Symmetry sectors of spinless fermions on a bow tie

The bonds ⟨ij⟩ are 1–2, 1–3, 2–3, 3–4, 3–5, 4–5. N fermions have H = Σ [V nᵢnⱼ − t(cᵢ†cⱼ + cⱼ†cᵢ)]. Enclose the lowest eigenvalue E₀, and find its symmetry, for
  (a) N = 3; t = −1; V = 3
  (b) N = 3; t = 1; V = −2
  (c) N = 3; t = 1 on 1–2, 4–5 and −2 elsewhere; V = −2 on 1–2, 4–5 and 2 elsewhere
  (d) N = 3; t = −1; V = −4

Bounds are rounded outwards (lower ones down, upper ones up), and the distance from E₀ to the levels of any other sector is rounded down.

(a) Label each site by its occupation, and order the creation operators by site. A symmetry relabels them, and reordering gives a sign. Split the 10 states by their signs under the site swap (1 2)(4 5) and the site swap (1 4)(2 5). In a sector, the amplitudes of a few configurations fix the rest, and each row below gives Hψ at one of them.

Sector (+ +), on 11010: one level, 2.

Sector (+ −), on 11010, 10110, 10101: [[2, 1, −1], [2, 6, 2], [−2, 2, 6]]. Its characteristic polynomial is x³ − 14x² + 52x − 32 = (x − 8)(x² − 6x + 4). The lowest root is 3 − √5 ≈ 0.7639.

Sector (− +), on 11100, 11010, 10101: [[9, 2, 0], [1, 4, 1], [0, 2, 6]]. Each diagonal entry, less the sizes of the rest of its row, gives the start of a Gershgorin disc: 7, 2, 4. So no level is below 2.

Sector (− −), on 11100, 11010, 10110: [[9, 2, 0], [1, 4, 1], [0, 2, 6]]. Gershgorin's discs start at 7, 2, 4. So no level is below 2.

So E₀ = 3 − √5 ≈ 0.7639, in sector (+ −). Every level of the other sectors is at least 1.23 higher. A bound from the fully symmetric sector alone would have been false.

(b) Split the 10 states by their signs under the site swap (1 2)(4 5) and the site swap (1 4)(2 5).

Sector (+ +), on 11010: one level, −1.

Sector (+ −), on 11010, 10110, 10101: [[−1, −1, 1], [−2, −4, −2], [2, −2, −4]]. Its polynomial is x³ + 9x² + 16x − 12 = (x + 6)(x² + 3x − 2). The factor x² + 3x − 2 first vanishes at −3/2 − √17/2 ≈ −3.56. The lowest root is −6.

Sector (− +), on 11100, 11010, 10101: [[−6, −2, 0], [−1, −3, −1], [0, −2, −4]]. Its polynomial is x³ + 13x² + 50x + 52. At x = −6.69 − u, it is −(u³ + 7.07u² + 10.3283u + 0.0890…), which has no zero for u ≥ 0, and at x = −6.68 it has the other sign, about 0.014. So the lowest root lies between −6.69 and −6.68.

Sector (− −), on 11100, 11010, 10110: [[−6, −2, 0], [−1, −3, −1], [0, −2, −4]]. Its polynomial is that of (− +).

So −6.69 ≤ E₀ ≤ −6.68, in sectors (− +) and (− −). Every level of the other sectors is at least 0.68 higher. A bound from the fully symmetric sector alone would have been false.

(c) Split the 10 states by their signs under the site swap (1 2)(4 5) and the site swap (1 4)(2 5).

Sector (+ +), on 11010: one level, −1.

Sector (+ −), on 11010, 10110, 10101: [[−1, 2, −2], [4, 4, −2], [−4, −2, 4]]. Gershgorin's discs start at −5, −2, −2. So no level is below −5.

Sector (− +), on 11100, 11010, 10101: [[2, 4, 0], [2, −3, 2], [0, 4, 4]]. Its polynomial is x³ − 3x² − 26x + 72. At x = −5.03 − u, it is −(u³ + 18.09u² + 80.0827u + 0.386…), and at x = −5.02 it is about 0.41. So the lowest root lies between −5.03 and −5.02.

Sector (− −), on 11100, 11010, 10110: [[2, 4, 0], [2, −3, 2], [0, 4, 4]]. Its polynomial is that of (− +).

So −5.03 ≤ E₀ ≤ −5.02, in sectors (− +) and (− −). Every level of the other sectors is at least 0.02 higher. A bound from the fully symmetric sector alone would have been false.

(d) Split the 10 states by their signs under the site swap (1 2)(4 5) and the site swap (1 4)(2 5).

Sector (+ +), on 11010: one level, −5.

Sector (+ −), on 11010, 10110, 10101: [[−5, 1, −1], [2, −8, 2], [−2, 2, −8]]. Gershgorin's discs start at −7, −12, −12. So no level is below −12.

Sector (− +), on 11100, 11010, 10101: [[−12, 2, 0], [1, −3, 1], [0, 2, −8]]. Its polynomial is x³ + 23x² + 152x + 248. At x = −12.23 − u, it is −(u³ + 13.69u² + 38.1387u + 0.0598…), and at x = −12.22 it is about 0.32. So the lowest root lies between −12.23 and −12.22.

Sector (− −), on 11100, 11010, 10110: [[−12, 2, 0], [1, −3, 1], [0, 2, −8]]. Its polynomial is that of (− +).

So −12.23 ≤ E₀ ≤ −12.22, in sectors (− +) and (− −). Every level of the other sectors is at least 0.22 higher. A bound from the fully symmetric sector alone would have been false.